Weighted clusters for the spin-1/2 ring-exchange model on the martini lattice with the short diagonals of its nonagons, J = (1, 1, 1, 1), K = −0.2

Spins 1/2 sit on the infinite martini lattice with the short diagonals of its nonagons. Its 2D cell has four sites (A, B1 to B3), and B1(0,1) is B1 shifted by (0,1) cells. Each cell's 15 bonds form four symmetry classes:
class 1, J₁ = 1: B1–B2, B1–B3, B2–B3 (making triangles)
class 2, J₂ = 1: A–B1(0,1), A–B2(1,0), A–B3 (making three-arm stars)
class 3, J₃ = 1: B1–B2(1,−1), B1–B3(0,−1), B2–B3(−1,0) (short diagonals, making triangles)
class 4, J₄ = 1: A–B1, A–B1(1,0), A–B2, A–B2(0,1), A–B3(1,0), A–B3(0,1) (short diagonals, making a connected net)
H = Σ J Sᵢ·Sⱼ + K Σ R counts each bond once, with K = −0.2 and ħ = 1. Each cell has a term R on the rings A–B1(0,1)–A(0,1)–B3(0,1), A–B1(1,0)–A(1,−1)–B2(1,0) and A–B2(1,0)–A(1,0)–B3(1,0). It is the cyclic permutation of the four spins plus its inverse. Bound the ground-state energy per site, e.

Bounds are rounded outwards (lower ones down, upper ones up). Gaps and percentages come from the printed numbers.

Let c₁, c₂, c₃, c₄ be the means of ⟨S·S⟩ over each class and r that of ⟨R⟩ over the rings. Then e = 0.75 c₁ + 0.75 c₂ + 0.75 c₃ + 1.5 c₄ − 0.15 r. One bond has S·S = −3/4, 1/4 at total spin 0, 1, with levels −0.75, 0.25. R lies between −2 and 2. Term by term, e ≥ −(15/4) × 0.75 − (3/4) × 0.4 = −3.1125.

Any state bounds e from above. These repeat a unit along the given cell vectors, perhaps with commuting or disjoint gates on top, so that interval arithmetic can evaluate them on the infinite lattice.
optimized unit | repeated by | e ≤
24 unentangled spins | (3,−6) (1,0) | −0.3778
one 16-site cluster | (2,0) (0,2) | −0.5059
one 16-site cluster joined by three 4-site gates | (2,0) (0,2) | −0.5291

For Anderson's cluster bound, spread one cell's total couplings, 3 for c₁, 3 for c₂, 3 for c₃, 6 for c₄ and −0.6 for r, over the matching terms in a cluster, to make an operator W. Averaged over its symmetry copies, ⟨W⟩ = 4e in the ground state, so e ≥ λ/4 for its lowest eigenvalue λ. The weights can be tuned, and other terms added with weights that cancel over equivalent places, since neither changes that average. These are five of 46 clusters tried with tuned weights, each the best trade-off of bound and simplicity in its size range, except III, picked as a weaker contrast:
I, a triangle with four of its eleven neighbours: A, B1, B3, B2, A(0,−1), A(−1,0), B2(1,0)
II, a triangle with six of its eleven neighbours: A, B1, B3, B2, B2(1,0), B1(0,1), A(0,−1), A(−1,0), B1(1,0)
III, a class-3 bond with five of its ten neighbours and two further sites: B1, B2(1,−1), A(0,−1), B3, B3(1,−1), A, A(1,−1), B1(1,0), B2(1,0)
IV, a triangle with eight of its eleven neighbours: A, B1, B3, B2, B2(1,0), B1(0,1), A(0,−1), A(−1,0), B1(1,0), B3(1,0), B2(0,1)
V, a triangle with ten of its eleven neighbours: A, B1, B3, B2, B2(1,0), B1(0,1), A(0,−1), A(−1,0), B1(1,0), B3(1,0), B2(0,1), B3(0,1), B3(0,−1)

The table has certified lower bounds on e, with the number of free weights in brackets. The gap is from a row's best bound to the best trial state's energy, relative to 0.4916, that state's depth below the infinite-temperature energy −0.0375.
cluster | sites | bonds by class | equal weights | tuned weights | added pair terms | added four-site terms | gap | seconds
I | 7 | 3+4+1+6 | −1.1329 | −0.9205 (12) | −0.9147 (14) | −0.9077 (49) | 77% | 0.2
II | 9 | 4+5+3+7 | −0.9630 | −0.7745 (17) | −0.7698 (26) | −0.7555 (160) | 46% | 7
III | 9 | 3+6+3+6 | −0.9787 | none free | none free | none free | 91% | <0.1
IV | 11 | 7+5+3+9 | −0.9686 | −0.7324 (22) | −0.7195 (42) | not run | 39% | 2
V | 13 | 9+6+4+10 | −0.8893 | −0.7124 (27) | −0.6985 (60) | not run | 34% | 19
On V, tuned weights close 49% of the gap from −0.8893 and added pair terms 3.9%. The 7 sites of I beat the 9 of III by 0.071.

Number the sites of I from 1 to 7. Each row's terms share its weight evenly.
for | terms | equal weight | mean in a ground state of that W | tuned weight
c₁ | 2–3 | 1 | 0.014 | 1.27
c₁ | 2–4 | 1 | 0.214 | 0.461
c₁ | 3–4 | 1 | 0.014 | 1.269
c₂ | 1–3 | 0.75 | −0.044 | 1.718
c₂ | 1–7 | 0.75 | 0.021 | 1.002
c₂ | 2–5 | 0.75 | −0.323 | 0.14
c₂ | 4–6 | 0.75 | −0.323 | 0.14
c₃ | 3–7 | 3 | −0.719 | 3
c₄ | 1–2 | 1 | −0.308 | 0.2
c₄ | 1–4 | 1 | −0.308 | 0.2
c₄ | 2–6 | 1 | −0.550 | 0.592
c₄ | 3–5 | 1 | −0.048 | 2.208
c₄ | 3–6 | 1 | −0.048 | 2.208
c₄ | 4–5 | 1 | −0.550 | 0.592
r | 5–2–1–3 | −0.2 | 0.193 | −0.266
r | 6–4–1–3 | −0.2 | 0.193 | −0.267
r | 6–2–5–4 | −0.2 | 1.128 | −0.067
Equal weights let c₄ be −0.550 on 4–5 but −0.048 on the equivalent 3–5. Tuning gives these two terms the weights 0.59 and 2.2, and both means become −0.294 in a mixture of the tuned W's lowest states. For total Sᶻ = 1/2, 3/2, 5/2, 7/2, W's lowest levels are −3.6824, −3.6824, −3.2515, 2.5500. With these rounded weights, interval Cholesky factorization proves W ≥ −3.6824, so e ≥ −0.9206. The table's −0.9205 comes from a separate certificate, with the weights tuned to seven decimals.

That optimum still tells apart operators that the lattice makes equivalent. Added terms equalize the set below.
added terms | mean beforehand | weight
S·S on 1–5 | 0.105 | −0.395
S·S on 1–6 | 0.105 | −0.395
S·S on 5–6 | 0.164 | 0.79
The 17 earlier weights are now 1.286, 0.428, 1.286, 1.385, 1.075, 0.27, 0.27, 3, 0.124, 0.126, 0.494, 2.381, 2.381, 0.494, −0.228, −0.228, −0.144. With this rounding, W ≥ −3.6596, so e ≥ −0.9149, a gain of 0.0057. The table's −0.9147 comes from a separate certificate, with the weights tuned to seven decimals.

The best lower bound is the table's entry for V with added pair terms, whose certificate isn't printed. So −0.6985 ≤ e ≤ −0.5291, which is 0.1513 to 0.3207 below the unentangled state's −0.3778. Diagonalizing 20 sites with periods (2,−3) (1,1) gives an uncertified −0.5818.
uncertified mean | optimum of cluster V | best trial state | difference × coefficient in e
c₁ | 0.0297 | −0.0163 | −0.0345
c₂ | −0.1407 | −0.1828 | −0.0316
c₃ | −0.2370 | −0.2060 | 0.0233
c₄ | −0.2245 | −0.1087 | 0.1737
r | 0.6716 | 0.4145 | 0.0386
The last column adds up to 0.1695, which differs from cluster V's gap of 0.1694 owing to rounding.

Retuning cluster V, without added terms, at other values of K gives these bounds, beside some of its uncertified means:
K | e ≥ | r
−0.8 | −1.1821 | 1.28
−0.6 | −1.0047 | 1.12
−0.4 | −0.8461 | 0.98
0 | −0.6491 | −0.09
0.2 | −0.7580 | −1.31
0.6 | −1.2085 | −1.57
Used as a trial state at another K, the original ground state has energy e + (0.75 r)(K + 0.2), which can't be below that row's bound. Since e ≤ −0.5291, K = 0.2 gives r ≥ (−0.7580 + 0.5291)/0.3 ≥ −0.763 and K = −0.8 gives r ≤ (−1.1821 + 0.5291)/(−0.45) ≤ 1.452.